Bound states of a network with ten attractive vertices and three leads

The wires are AB, CE, DF, IK of length 1; AC, DG, GI, HJ, KL of length 2; BD, FH, FM, KM, KN of length 3. Half-infinite leads start at G and J (two of them). A continuous ψ has the energy ∫ψ′² + Σαψ(vertex)², with α = −1 at A, B, C, D, F, H, I, K, L and M; α = 0 at E, G, J and N. Count the levels λ = −κ² below the continuum, and bound them.

Bounds on λ and κ are rounded outwards (lower ones down, upper ones up), and for the supersolution κ coth κℓ is rounded down and κ/sinh κℓ up. Percentages and factors come from the printed bounds, and are rounded up.

For given vertex values, named after the vertices, the least energy is approached with ψ linear on the wires and nearly constant on the leads:

A²/2 + B²/3 + C²/2 + 5D²/6 + E² + 2F²/3 + G² − H²/6 + I²/2 + J²/2 + 7K²/6 − L²/2 − M²/3 + N²/3 − 2AB − AC − 2BD/3 − 2CE − 2DF − DG − 2FH/3 − 2FM/3 − GI − HJ − 2IK − KL − 2KM/3 − 2KN/3
= (E − C)² − (1/2)(C + A)² + (A − B)² − (2/3)(B + D/2)² + (1/2)(J − H)² − (2/3)(H + F/2)² − (1/2)(L + K)² + (1/3)(N − K)² + (D − F − G/2)² − (1/6)(F + 3G + 2M)² + (9/4)(G − 2I/9 + 4M/9)² + (7/18)(I − 18K/7 + 4M/7)² − (26/21)(K − 5M/26)² − (5/26)M².

With seven negative squares, there are exactly seven negative levels.

Cutting every wire at its midpoint lowers all levels, and forcing ψ = 0 at a vertex's neighbours raises the lowest. Either way, each attractive vertex is left at the centre of a star, whose κ solves one equation.

vertex | cut star | pinned star
A, C, I | κ[tanh(κ/2) + tanh(κ)] = 1, κ ≤ 0.888 | unbound: Σ1/ℓ = 3/2 ≥ 1
B | κ[tanh(κ/2) + tanh(3κ/2)] = 1, κ ≤ 0.816 | unbound: Σ1/ℓ = 4/3 ≥ 1
D | κ[tanh(κ/2) + tanh(κ) + tanh(3κ/2)] = 1, κ ≤ 0.627 | unbound: Σ1/ℓ = 11/6 ≥ 1
F | κ[tanh(κ/2) + 2 tanh(3κ/2)] = 1, κ ≤ 0.589 | unbound: Σ1/ℓ = 5/3 ≥ 1
H | κ[tanh(κ) + tanh(3κ/2)] = 1, κ ≤ 0.714 | κ[coth(2κ) + coth(3κ)] = 1, κ ≥ 0.323
K | κ[tanh(κ/2) + tanh(κ) + 2 tanh(3κ/2)] = 1, κ ≤ 0.504 | unbound: Σ1/ℓ = 13/6 ≥ 1
L | κ[tanh(κ)] = 1, κ ≤ 1.2 | κ[coth(2κ)] = 1, κ ≥ 0.957
M | κ[2 tanh(3κ/2)] = 1, κ ≤ 0.661 | κ[2 coth(3κ)] = 1, κ ≥ 0.429

So −1.44 ≤ λ₁ ≤ −0.915.

For given vertex values, the least energy plus κ²∫ψ² is a quadratic form. Its matrix Q has the diagonal α + κ×(leads) + Σκ coth κℓ and the off-diagonals −κ/sinh κℓ. At κ = 1, (κ coth κℓ, κ/sinh κℓ) is (1.313, 0.851) for ℓ = 1; (1.037, 0.276) for ℓ = 2; (1.004, 0.100) for ℓ = 3. Rounded down and applied to (1, 1, 1, 1, 1, 1, 1, 1, 3, 1, 3, 23, 1, 1), Q gives

A: 1.350×1 − 0.851×1 − 0.276×1 = 0.223
B: 1.317×1 − 0.851×1 − 0.100×1 = 0.366
C: 1.350×1 − 0.276×1 − 0.851×1 = 0.223
D: 2.354×1 − 0.100×1 − 0.851×1 − 0.276×1 = 1.127
E: 1.313×1 − 0.851×1 = 0.462
F: 2.321×1 − 0.851×1 − 0.100×(1 + 1) = 1.27
G: 3.074×1 − 0.276×(1 + 3) = 1.97
H: 1.041×1 − 0.100×1 − 0.276×1 = 0.665
I: 1.350×3 − 0.276×1 − 0.851×3 = 1.221
J: 3.037×1 − 0.276×1 = 2.761
K: 3.358×3 − 0.851×3 − 0.276×23 − 0.100×(1 + 1) = 0.973
L: 0.037×23 − 0.276×3 = 0.023
M: 1.008×1 − 0.100×(1 + 3) = 0.608
N: 1.004×1 − 0.100×3 = 0.704

Such a positive vector with no negative row (a supersolution) makes Q positive semidefinite, so λ₁ ≥ −1. In general Q has one negative pivot for each level below −κ². Take the pivots from A to N.

At κ = 0.99 they are 1.34, 0.757, 1.24, 2.32, 0.717, 1.98, 3.01, 1.02, 1.31, 2.93, 2.77, 0.00044, 0.740, 0.671, and at 0.989 the negative one is L's −0.00055, so −0.9801 ≤ λ₁ ≤ −0.9781.
At κ = 0.805 they are 1.08, 0.275, 0.691, 1.79, 0.016, 0.816, 2.23, 0.662, 1.03, 2.31, 1.93, −0.186, 0.598, 0.810, and at 0.804 the negative ones are F's −1.0 and L's −0.19, so −0.6481 ≤ λ₂ ≤ −0.6464.
At κ = 0.561 they are 0.797, −0.427, 1.14, 1.45, 0.285, 0.622, 1.68, 0.214, 0.695, 1.03, 0.698, −0.545, 0.0053, 0.140, and at 0.56 the negative ones are B's −0.43, L's −0.55 and M's −0.00084, so −0.3148 ≤ λ₃ ≤ −0.3136.
At κ = 0.464 they are 0.707, −0.722, 0.928, 1.27, 0.032, −0.409, 2.59, 0.242, 0.614, 0.758, 0.188, −1.37, 0.015, 0.085, and at 0.463 the negative ones are B's −0.72, F's −0.48, L's −1.4 and N's −0.090, so −0.21530 ≤ λ₄ ≤ −0.21436.
At κ = 0.45 they are 0.695, −0.764, 0.905, 1.25, −0.0029, 9.69, 1.91, 0.131, 0.590, 0.055, −0.154, 0.880, −0.051, 0.456, and at 0.449 the negative ones are B's −0.77, E's −0.0054, J's −0.012, L's −0.51 and M's −0.049, so −0.20250 ≤ λ₅ ≤ −0.20160.
At κ = 0.317 they are 0.599, −1.15, 0.745, 1.05, −0.326, 0.141, 0.374, −2.02, 0.426, 1.20, −1.01, −0.219, 0.128, 0.0069, and at 0.316 the negative ones are B's −1.2, E's −0.33, H's −2.2, K's −1.0, L's −0.22 and N's −0.015, so −0.10049 ≤ λ₆ ≤ −0.09985.
At κ = 0.119 they are 0.514, −1.58, 0.620, 0.866, −0.717, −0.263, 1.77, 0.063, −0.061, 24.6, −0.866, −0.207, 0.108, 0.023, and at 0.118 the negative ones are B's −1.6, E's −0.72, F's −0.26, I's −0.068, K's −0.87, L's −0.21 and N's −0.0057, so −0.01417 ≤ λ₇ ≤ −0.01392.

Against those upper bounds, κ² of the deepest cut stars overstates the binding energies by at most 48%, 22%, a factor of 2.6, a factor of 3.7, a factor of 3.4, a factor of 5.2 and a factor of 32, and the supersolution, with κ set just above the numerical ground state's, overstates the first by at most 2.3%.

With R the inverse of the zero-energy form's matrix, changing one α by −1/Rᵥᵥ makes that form singular, and a level passes through zero.

vertex | α | Rᵥᵥ | the count becomes
A | −1 | −11/5 | 6 for α ≥ −6/11 ≈ −0.545
B | −1 | −16/5 | 6 for α ≥ −11/16 ≈ −0.688
C | −1 | −21/5 | 6 for α ≥ −16/21 ≈ −0.762
D | −1 | −34/5 | 6 for α ≥ −29/34 ≈ −0.853
E | 0 | −16/5 | 6 for α ≥ 5/16 ≈ 0.313
F | −1 | −26/5 | 6 for α ≥ −21/26 ≈ −0.808
G | 0 | −4/5 | 6 for α ≥ 5/4
H | −1 | −14/5 | 6 for α ≥ −9/14 ≈ −0.643
I | −1 | −14/5 | 6 for α ≥ −9/14 ≈ −0.643
J | 0 | −4/5 | 6 for α ≥ 5/4
K | −1 | −1 | 6 for α ≥ 0
L | −1 | −3 | 6 for α ≥ −2/3
M | −1 | −26/5 | 6 for α ≥ −21/26 ≈ −0.808
N | 0 | 2 | 8 for α < −1/2